Power iteration with two-sided bounds for two electrons on a wheel with five spokes

The bonds ⟨ij⟩ are 1–2, 1–5, 1–6, 2–3, 2–6, 3–4, 3–6, 4–5, 4–6, 5–6. An up and a down electron hop with amplitude −t, and have energy U on the same site and V on bonded sites. Enclose the lowest eigenvalue E₀ for
  (a) t = 1; U = 3; V = 1
  (b) t = 1; U = 2; V = 0
  (c) t = 1 on 1–2, 1–5, 2–3, 3–4, 4–5 and 2 elsewhere; U = 4; V = 0
  (d) t = 1; U = 3; V = −2

Bounds are rounded outwards (lower ones down, upper ones up). Percentages come from the rounded numbers as printed.

(a) Let ψ depend on the particles' sites, in the order named. No off-diagonal element is positive, so by Perron–Frobenius some ground state is nonnegative and has every symmetry. Up to the site permutations (1 2 3 4 5) and (1 2)(3 5), and exchanging the electrons, the amplitudes (with their weights) are ψ₁ on [1,1] (5), ψ₂ on [1,2] (10), ψ₃ on [1,3] (10), ψ₄ on [1,6] (10), ψ₅ on [6,6] (1). The weight w counts the configurations that share an amplitude. H is symmetric for the squared norm Σ wψ², and ⟨H⟩ = Σ wψ(Hψ)/Σ wψ². On the amplitudes, H acts as
  (Hψ)₁ = 3ψ₁ − 4ψ₂ − 2ψ₄
  (Hψ)₂ = −2ψ₁ + ψ₂ − 2ψ₃ − 2ψ₄
  (Hψ)₃ = −2ψ₂ − 2ψ₃ − 2ψ₄
  (Hψ)₄ = −ψ₁ − 2ψ₂ − 2ψ₃ − ψ₄ − ψ₅
  (Hψ)₅ = −10ψ₄ + 3ψ₅

For any positive ψ, E₀ lies between the least and the greatest ratio Hψ/ψ (Collatz–Wielandt), taken entry by entry. A well-chosen constant minus H amplifies the ground state. Apply 3 − H repeatedly, removing common factors. Each row gives valid bounds, rounded outwards, with the first entry that sets each, and the best are kept:
ψ | Hψ | least ratio | greatest ratio
(1, 1, 1, 1, 1) | (−3, −5, −6, −7, −7) | −7.0000 (ψ₄) | −3.0000 (ψ₁)
(6, 8, 9, 10, 10) | (−34, −42, −54, −60, −70) | −7.0000 (ψ₅) | −5.2500 (ψ₂)
(52, 66, 81, 90, 100) | (−288, −380, −474, −536, −600) | −6.0000 (ψ₅) | −5.5384 (ψ₁)
(444, 578, 717, 806, 900) | (−2592, −3356, −4202, −4740, −5360) | −5.9556 (ψ₅) | −5.8062 (ψ₂)
The last ψ has ⟨H⟩ = −98308660/16773770 ≤ −5.8608.

Hence −5.9556 ≤ E₀ ≤ −5.8608, a gap of 1.6% of the trial energy's depth below the best unsymmetrized configuration (at 0). Numerically (uncertified) E₀ ≈ −5.8611, so the lower bound has over 99% of the slack.

(b) Now
  (Hψ)₁ = 2ψ₁ − 4ψ₂ − 2ψ₄
  (Hψ)₂ = −2ψ₁ − 2ψ₃ − 2ψ₄
  (Hψ)₃ = −2ψ₂ − 2ψ₃ − 2ψ₄
  (Hψ)₄ = −ψ₁ − 2ψ₂ − 2ψ₃ − 2ψ₄ − ψ₅
  (Hψ)₅ = −10ψ₄ + 2ψ₅

Apply 2 − H repeatedly:
ψ | Hψ | least ratio | greatest ratio
(1, 1, 1, 1, 1) | (−4, −6, −6, −8, −8) | −8.0000 (ψ₄) | −4.0000 (ψ₁)
(3, 4, 4, 5, 5) | (−20, −24, −26, −34, −40) | −8.0000 (ψ₅) | −6.0000 (ψ₂)
(13, 16, 17, 22, 25) | (−82, −104, −110, −148, −170) | −6.8000 (ψ₅) | −6.3076 (ψ₁)
(27, 34, 36, 48, 55) | (−178, −222, −236, −318, −370) | −6.7273 (ψ₅) | −6.5294 (ψ₂)
(116, 145, 154, 207, 240) | (−762, −954, −1012, −1368, −1590) | −6.6250 (ψ₅) | −6.5689 (ψ₁)
The last ψ has ⟨H⟩ = −6597100/1000780 ≤ −6.5919.

Hence −6.625 ≤ E₀ ≤ −6.5919, a gap of 0.50% of the trial energy's depth below the best unsymmetrized configuration (at 0). Numerically E₀ ≈ −6.5920, so the lower bound has over 99% of the slack.

(c) Now
  (Hψ)₁ = 4ψ₁ − 4ψ₂ − 4ψ₄
  (Hψ)₂ = −2ψ₁ − 2ψ₃ − 4ψ₄
  (Hψ)₃ = −2ψ₂ − 2ψ₃ − 4ψ₄
  (Hψ)₄ = −2ψ₁ − 4ψ₂ − 4ψ₃ − 2ψ₄ − 2ψ₅
  (Hψ)₅ = −20ψ₄ + 4ψ₅

Apply 5 − H repeatedly:
ψ | Hψ | least ratio | greatest ratio
(1, 1, 1, 1, 1) | (−4, −8, −8, −14, −16) | −16.0000 (ψ₅) | −4.0000 (ψ₁)
(9, 13, 13, 19, 21) | (−92, −120, −128, −202, −296) | −14.0953 (ψ₅) | −9.2307 (ψ₂)
(137, 185, 193, 297, 401) | (−1380, −1848, −1944, −3182, −4336) | −10.8130 (ψ₅) | −9.9891 (ψ₂)
The last ψ has ⟨H⟩ = −19305296/1851476 ≤ −10.4269.

Hence −10.8130 ≤ E₀ ≤ −10.4269, a gap of 3.7% of the trial energy's depth below the best unsymmetrized configuration (at 0). Numerically E₀ ≈ −10.4380, so the lower bound has 97% of the slack.

(d) Now
  (Hψ)₁ = 3ψ₁ − 4ψ₂ − 2ψ₄
  (Hψ)₂ = −2ψ₁ − 2ψ₂ − 2ψ₃ − 2ψ₄
  (Hψ)₃ = −2ψ₂ − 2ψ₃ − 2ψ₄
  (Hψ)₄ = −ψ₁ − 2ψ₂ − 2ψ₃ − 4ψ₄ − ψ₅
  (Hψ)₅ = −10ψ₄ + 3ψ₅

Apply 2 − H repeatedly:
ψ | Hψ | least ratio | greatest ratio
(1, 1, 1, 1, 1) | (−3, −8, −6, −10, −7) | −10.0000 (ψ₄) | −3.0000 (ψ₁)
(5, 10, 8, 12, 9) | (−49, −70, −60, −98, −93) | −10.3334 (ψ₅) | −7.0000 (ψ₂)
(59, 90, 76, 122, 111) | (−427, −694, −576, −990, −887) | −8.1148 (ψ₄) | −7.2372 (ψ₁)
The last ψ has ⟨H⟩ = (−125965 − 624600 − 437760 − 1207800 − 98457)/(17405 + 81000 + 57760 + 148840 + 12321) ≤ −7.8612.

Hence −8.1148 ≤ E₀ ≤ −7.8612, a gap of 4.3% of the trial energy's depth below the best unsymmetrized configuration (at −2). Numerically E₀ ≈ −7.8719, so the lower bound has 96% of the slack.